At which order in the interaction does each density-matrix bound fail? Trisulfane (HSSSH), (4e, 4o)

The model geometry is C2, with these bond lengths in Å: S1–S2, S2–S3 2.07; S1–H1, S3–H2 1.35. Angles: S3–S2–S1 107°, H1–S1–S2 98°. Dihedral: S3–S2–S1–H1 86°. H is the Coulomb Hamiltonian of 4 electrons in the 4 active orbitals of a ¹A CASSCF/cc-pVDZ solution, with 23 inner orbitals (12 a, 11 b) kept full. The orbitals listed are the canonical Hartree–Fock orbitals of this H. This finite model is defined by its integrals in double precision, and its lower bounds say nothing about the continuum.

Orbitals (C2 labels; main atomic weights):
1 (a): σ(S–S); S2 3p 49%, S1/S3 3p 46%
2 (b): σ(S–S); S1/S3 3p 57%, S2 3p 40%
3 (a): σ*(S–S); S1/S3 3p 48%, S2 3p 33%
4 (b): σ*(S–S); S2 3p 46%, S1/S3 3p 41%

The determinant Φ with occupations |2200⟩ lies at −1193.7558 hartree. E is H's lowest singlet eigenvalue, in millihartree (mEh) from there, and −E will be called the correlation energy. Now let F be Φ's Fock operator and H(λ) = F + λ(H − F), with integrals again in double precision. E(λ) is its lowest singlet eigenvalue minus ⟨Φ|H(λ)|Φ⟩. How do the lower bounds on E(λ)/λ² depend on λ?

Energy bounds are rounded outwards (lower ones down, upper ones up). The gaps and percentages that follow come from the printed numbers, and are rounded up where marked ≤.

⟨H⟩ is linear in the one- and two-electron density matrices (the moments), so its minimum under conditions that every state obeys is a lower bound, here certified in interval arithmetic. The minimizing moments are called the optimum. With annihilators a, occupations n = a†a and their total N, ⟨B†B⟩ ≥ 0 for any linear combination B of monomials aa (D), a†a† (Q) or a†a (G). For aaa (T1) or a†aa (T2), the three-electron terms cancel in ⟨B†B + BB†⟩ ≥ 0. The moments are spin-invariant, and obey the sum rules ⟨X(N − 4)⟩ = ⟨XS_z⟩ = 0 for X = 1 or a†a.

The orbital energies are −580, −551, 211, 297 mEh. As λ → 0, E/λ² tends to the MP2 energy. In it, moving electrons i,j → a,b gives −c(x² + y² − xy)/Δ, with the repulsion integrals x = (i,a|j,b) and y = (i,b|j,a), the rise Δ in orbital energies, and c = 1, 2 or 4 orderings of the indices. The largest terms are:
1,2 → 3,4: (1,3|2,4) = −70 and (1,4|2,3) = −39, so −4×(70² + 39² − 70×39)/1639 = −9.0
1,1 → 3,3: (1,3|1,3) = 89, so −89²/1582 = −5.0
2,2 → 4,4: (2,4|2,4) = 83, so −83²/1696 = −4.1
2,2 → 3,3: (2,3|2,3) = 48, so −48²/1524 = −1.5
1,1 → 4,4: (1,4|1,4) = 34, so −34²/1754 = −0.7
From unrounded integrals, all terms add up to −20.41 (uncertified).

Bounds on E/λ², from above by the numerically exact full-CI state Ψ, with each gap as a share of that correlation energy. Pauli caps each spin orbital at one electron, and – was not solved.
λ | weight of Φ | upper | D+Pauli | DQ | DG | DQG | DQG+T1 | DQG+T1+T2
1/32 | 0.99999 | −20.6249 | −10693 (51745%) | −48.4 (135%) | −21.177 (2.7%) | −20.915 (1.4%) | −20.6251 (≤ 0.00097%) | –
1/16 | 0.99995 | −20.8453 | −5369 (25656%) | −48.9 (135%) | −21.405 (2.7%) | −21.141 (1.4%) | −20.8455 (≤ 0.00096%) | –
1/8 | 0.9998 | −21.3007 | −2707 (12609%) | −49.9 (134%) | −21.878 (2.7%) | −21.608 (1.4%) | −21.3014 (0.0033%) | −21.3008 (≤ 0.00047%)
1/4 | 0.9991 | −22.2760 | −1377 (6082%) | −52.0 (133%) | −22.892 (2.8%) | −22.610 (1.5%) | −22.2787 (0.012%) | −22.2761 (≤ 0.00045%)
1/2 | 0.9955 | −24.5326 | −713 (2806%) | −56.8 (132%) | −25.253 (2.9%) | −24.939 (1.7%) | −24.5448 (0.050%) | −24.5327 (≤ 0.00041%)
1 | 0.971 | −30.8631 | −384 (1144%) | −69.7 (126%) | −31.946 (3.5%) | −31.541 (2.2%) | −30.9231 (0.19%) | −30.8661 (0.0097%)
2 | 0.569 | −64.3415 | −227.4 (253%) | −192.4 (199%) | −66.118 (2.8%) | −65.667 (2.1%) | −64.4218 (0.12%) | −64.3760 (0.054%)
−1/2 | 0.9977 | −17.4943 | −447 (2455%) | −41.4 (137%) | −17.949 (2.6%) | −17.729 (1.3%) | −17.5009 (0.038%) | −17.4944 (≤ 0.00058%)
−1 | 0.993 | −15.3169 | −245 (1500%) | −36.4 (138%) | −15.723 (2.7%) | −15.539 (1.5%) | −15.3362 (0.13%) | −15.3170 (≤ 0.00066%)
seconds at λ = 1 | – | – | 0.02 | 0.03 | 0.05 | 0.06 | 0.09 | 0.1

If a gap in E goes as λᵖ, then doubling λ multiplies the gap in E/λ² by 2ᵖ⁻².
conditions | λ | p
D+Pauli | 1/32 to 1/16 | 2 + log₂(5348.1547/10672.3751) = 1.0
DQ | 1/32 to 1/16 | 2 + log₂(28.0547/27.7751) = 2.0
DG | 1/32 to 1/16 | 2 + log₂(0.5597/0.5521) = 2.0
DQG | 1/32 to 1/16 | 2 + log₂(0.2957/0.2901) = 2.0
DQG+T1 | 1/4 to 1/2 | 2 + log₂(0.0122/0.0027) = 4.2
To judge by these couplings: D+Pauli fails already at first order; DQ, DG and DQG get the second-order (MP2) term wrong; DQG+T1 has an error that falls much faster than λ²; DQG+T1+T2 is too tight to measure.

An eigenvalue is the least value of a condition's mean square over B with coefficients of norm 1. These are uncertified, like the moments below (– if above −10⁻⁵).
λ | 1/8 | 1/4 | 1/2 | 1 | 2 | −1/2 | −1
G at the DQ optimum | −0.0018 | −0.0080 | −0.037 | −0.20 | −1.0 | −0.019 | −0.057
T1 at the DQG optimum | −0.00002 | −0.00009 | −0.00035 | −0.0014 | −0.035 | −0.00027 | −0.00085
T2 at the DQG optimum | −0.00004 | −0.00016 | −0.00062 | −0.0025 | −0.060 | −0.00045 | −0.0015

At λ = 1/4, the DQ optimum violates G, for example on orbitals 1, 2 [σ(S–S)]. Take B₁ = a†₂↑a₁↓ and B₂ = a†₁↑a₂↓.
rounded mean of | Ψ | DQ
B₁†B₁ = n₁↓(1−n₂↑) = n₁↓ − n₁↓n₂↑ | 0.0003 | −0.0001
B₂†B₂ = (1−n₁↑)n₂↓ = n₂↓ − n₁↑n₂↓ | 0.0003 | −0.0001
B₁†B₂ = a†₁↓a₂↑a†₁↑a₂↓ = −a†₁↑a†₁↓a₂↓a₂↑ | −0.0002 | −0.0007
The last column's −0.0001 for B₁ is already impossible, and the cross term makes it worse. For B = B₁ + B₂, ⟨B†B⟩ = −0.0001 − 0.0001 − 2×0.0007 = −0.0016, against 0.0002 in Ψ.

At λ = 1/4, the DQG optimum violates T1, for example on orbitals 1, 2 [σ(S–S)] and 3, 4 [σ*(S–S)]. Take B₁ = a₃↓a₃↑a₂↑ and B₂ = a₄↑a₃↑a₁↓ (braces are anticommutators).
rounded mean of | Ψ | DQG
{B₁†, B₁} = n₂↑n₃↑n₃↓ + (1−n₂↑)(1−n₃↑)(1−n₃↓) = 1 − n₂↑ − n₃↑ − n₃↓ + n₂↑n₃↑ + n₂↑n₃↓ + n₃↑n₃↓ | 0.00041 | 0.00047
{B₂†, B₂} = n₁↓n₃↑n₄↑ + (1−n₁↓)(1−n₃↑)(1−n₄↑) | 0.00005 | 0.00000
{B₁†, B₂} = [n₃↑ + (1−n₃↑)]a†₂↑a†₃↓a₄↑a₁↓ = a†₂↑a†₃↓a₄↑a₁↓ | 0.00014 | 0.00017
In the last column B₂ has a mean square of about zero, which by Cauchy–Schwarz leaves no room for such a cross term. For B = B₁ − 2B₂, ⟨B†B + BB†⟩ = 0.00047 + 4×0.00000 − 4×0.00017 = −0.00021, against 0.00005 in Ψ.

At λ = 2, the DQ optimum violates G, for example on orbitals 1, 2 [σ(S–S)] and 3, 4 [σ*(S–S)]. Take B₁ = a†₁↑a₂↑ and B₂ = a†₃↓a₄↓.
rounded mean of | Ψ | DQ
B₁†B₁ = (1−n₁↑)n₂↑ = n₂↑ − n₁↑n₂↑ | 0.212 | 0.005
B₂†B₂ = (1−n₃↓)n₄↓ = n₄↓ − n₃↓n₄↓ | 0.164 | 0.005
B₁†B₂ = a†₂↑a₁↑a†₃↓a₄↓ = a†₂↑a†₃↓a₄↓a₁↑ | 0.149 | 0.747
In the last column the cross term's size exceeds the Cauchy–Schwarz limit √(0.005×0.005) = 0.005. For B = B₁ − B₂, ⟨B†B⟩ = 0.005 + 0.005 − 2×0.747 = −1.484, against 0.078 in Ψ.

At λ = 2, the DQG optimum violates T1, for example on orbitals 1, 2 [σ(S–S)] and 4 [σ*(S–S)]. Take B₁ = a₄↑a₁↓a₁↑ and B₂ = a₄↑a₂↓a₂↑.
rounded mean of | Ψ | DQG
{B₁†, B₁} = n₁↑n₁↓n₄↑ + (1−n₁↑)(1−n₁↓)(1−n₄↑) = 1 − n₁↑ − n₁↓ − n₄↑ + n₁↑n₁↓ + n₁↑n₄↑ + n₁↓n₄↑ | 0.219 | 0.192
{B₂†, B₂} = n₂↑n₂↓n₄↑ + (1−n₂↑)(1−n₂↓)(1−n₄↑) | 0.008 | 0.000
{B₁†, B₂} = [n₄↑ + (1−n₄↑)]a†₁↑a†₁↓a₂↓a₂↑ = a†₁↑a†₁↓a₂↓a₂↑ | 0.040 | 0.074
In the last column B₂ has a mean square of about zero, which by Cauchy–Schwarz leaves no room for such a cross term. For B = B₁ − 2B₂, ⟨B†B + BB†⟩ = 0.192 + 4×0.000 − 4×0.074 = −0.104, against 0.091 in Ψ.

At λ = −1, the DG optimum violates Q, for example on orbitals 1, 2 [σ(S–S)] and 3 [σ*(S–S)]. Take B₁ = a†₃↑a†₃↓, B₂ = a†₁↑a†₁↓ and B₃ = a†₂↑a†₂↓.
rounded mean of | Ψ | DG
B₁†B₁ = (1−n₃↑)(1−n₃↓) = 1 − n₃↑ − n₃↓ + n₃↑n₃↓ | 0.9946 | 0.9958
B₂†B₂ = (1−n₁↑)(1−n₁↓) = 1 − n₁↑ − n₁↓ + n₁↑n₁↓ | 0.0020 | 0.0023
B₃†B₃ = (1−n₂↑)(1−n₂↓) = 1 − n₂↑ − n₂↓ + n₂↑n₂↓ | 0.0019 | 0.0020
B₁†B₂ = a₃↓a₃↑a†₁↑a†₁↓ = a†₁↑a†₁↓a₃↓a₃↑ | 0.0420 | 0.0487
B₁†B₃ = a₃↓a₃↑a†₂↑a†₂↓ = a†₂↑a†₂↓a₃↓a₃↑ | 0.0222 | 0.0219
B₂†B₃ = a₁↓a₁↑a†₂↑a†₂↓ = a†₂↑a†₂↓a₁↓a₁↑ | 0.0015 | −0.0003
For B = B₁ − 13B₂ − 7B₃, the last column gives ⟨B†B⟩ = 0.9958 + 169×0.0023 + 49×0.0020 − 26×0.0487 − 14×0.0219 − 182×0.0003 = −0.1449, against 0.2959 in Ψ.

The DQ gap is 36 times the DG gap with repulsion (λ = 1), and 52 times it with attraction (λ = −1).